Is Seidl's plan optimal for four particles with a Lorentzian repulsion?

On a continuous line, the unit cells from x = 0 to 10 have constant densities ρ = A 0.2, B 0.4, C 0.6, D 0.7, E 0.55, F 0.25, G 0.3, H 0.35, J 0.35, K 0.3. Pairs at distance d repel with w = 6.25/(d² + 6.25). V is the least mean repulsion of any plan, a joint distribution of the 4 positions with density ρ.

Bounds on V are rounded outwards (lower ones down, upper ones up), and percentages come from the printed numbers. Numbers after “at least” are rounded down, and those after “within” up.

With ∫xρ = 18.9 and ∫x²ρ ≈ 117.03, the mean d² of a pair is at most (2/3)(117.03 − 357.21/4) ≈ 18.5, which would need a fixed centre of mass. As w is falling and convex in d², V ≥ 1.515.

The running totals of ρ are 0.2, 0.6, 1.2, 1.9, 2.45, 2.7, 3, 3.35, 3.7, 4. Seidl's plan puts particles where they reach t, t + 1, t + 2 and t + 3, for t uniform in (0, 1), moving linearly through
t | positions | repulsion, at the unrounded positions
0 | 0, 2.67, 4.18, 7 | 2.266
0.2 | 1, 3, 4.55, 7.57 | 2.428
0.35 | 1.38, 3.21, 4.82, 8 | 2.423
0.45 | 1.63, 3.36, 5, 8.29 | 2.423
0.6 | 2, 3.57, 5.6, 8.71 | 2.350
0.7 | 2.17, 3.71, 6, 9 | 2.277
0.9 | 2.5, 4, 6.67, 9.67 | 2.149
1 | 2.67, 4.18, 7, 10 | 2.091
Integrating over t gives V ≤ 2.31759. The plan would be optimal if w were convex in d, but w is concave below d ≈ 1.44. The tangent at d = 2.5 stays under w down to 0, and using it on that stretch makes w convex and gives V ≥ 2.27850. The two differ because neighbours come within 1.50.

A plan on cell centres becomes a continuous one, with the same distances, when all particles slide together across their cells. This one gives V ≤ 2.365:
probability | cells | d | repulsion, rounded
0.2 | ACEH | 2, 4, 7, 2, 5, 3 | 0.6098 + 0.2809 + 0.1131 + 0.6098 + 0.2000 + 0.4098 = 2.2234
0.15 | BDEH | 2, 3, 6, 1, 4, 3 | 0.6098 + 0.4098 + 0.1479 + 0.8621 + 0.2809 + 0.4098 = 2.7203
0.1 | BDEJ | 2, 3, 7, 1, 5, 4 | 0.6098 + 0.4098 + 0.1131 + 0.8621 + 0.2000 + 0.2809 = 2.4757
0.15 | BDFJ | 2, 4, 7, 2, 5, 3 | 0.6098 + 0.2809 + 0.1131 + 0.6098 + 0.2000 + 0.4098 = 2.2234
0.1 | CDFJ | 1, 3, 6, 2, 5, 3 | 0.8621 + 0.4098 + 0.1479 + 0.6098 + 0.2000 + 0.4098 = 2.6394
0.2 | CDGK | 1, 4, 7, 3, 6, 3 | 0.8621 + 0.2809 + 0.1131 + 0.4098 + 0.1479 + 0.4098 = 2.2236
0.1 | CEGK | 2, 4, 7, 2, 5, 3 | 0.6098 + 0.2809 + 0.1131 + 0.6098 + 0.2000 + 0.4098 = 2.2234

For a lower bound, take any plan and round each coordinate up or down at random, independently and without bias, to a mesh of spacing h. That adds a variance of h²/6 on average, so if w″ ≤ κ the repulsion rises by at most κh²/6 for each pair, or κh² in all. Here w″ peaks at d² = 6.25, and κ = 0.08 suffices. Whatever the plan, each cell's weight goes equally to its ends, giving node occupations m. So for any potential u on the nodes, the rounded plan costs at least the mesh bound, Σmu + min(repulsion − Σu), minimized over all their configurations. For h = 1, with an optimal u rounded:
x = 0, 1, 2, 3, 4, 5, 6, 7, 8, 9, 10: m = 0.1, 0.3, 0.5, 0.65, 0.625, 0.4, 0.275, 0.325, 0.35, 0.325, 0.15; u = 0.133, 0.497, 0.913, 1.27, 1.325, 1.144, 0.892, 0.811, 0.495, 0.276, 0
Rounded down, Σmu is 3.5019 and the minimum is −1.1831, with particles at 1, 3, 5 and 7.

Finer meshes, with upper bounds from sliding plans across cells of side h (the best of which stands for V in gap/V), give
h | nodes | mesh bound | κh², rounded up | V ≥ | V ≤ | gap/V | time
1 | 11 | 2.318 | 0.080 | 2.238 | 2.365 | 5.5% | 0.03 s
1/2 | 21 | 2.318 | 0.020 | 2.298 | 2.330 | 1.4% | 0.04 s
1/4 | 41 | 2.3177 | 0.0050 | 2.3127 | 2.3208 | 0.35% | 0.2 s
1/8 | 81 | 2.31754 | 0.00125 | 2.31629 | 2.31834 | 0.088% | 1 s
1/16 | 161 | 2.31757 | 0.00032 | 2.31725 | 2.31774 | 0.021% | 24 s

The best of these bounds are 2.31725 ≤ V ≤ 2.31759, so Seidl's plan is within 0.015%, but not proved optimal. Changing the range in w = s/(d² + s), and taking the better of the mesh h = 1/8 and the bounds from Seidl's plan:
s | V ≥ | V ≤ | Seidl's plan | which is
1 | 0.6941 | 0.6942 | 0.6942 | optimal, as the tangent at d = 1 leaves w unchanged at all its distances
2.25 | 1.2695 | 1.2696 | 1.2696 | optimal, as the tangent at d = 1.5 leaves w unchanged at all its distances
16 | 3.4277 | 3.4289 | 3.4465 | too high by at least 0.51%
56.25 | 4.7303 | 4.7309 | 4.7733 | too high by at least 0.89%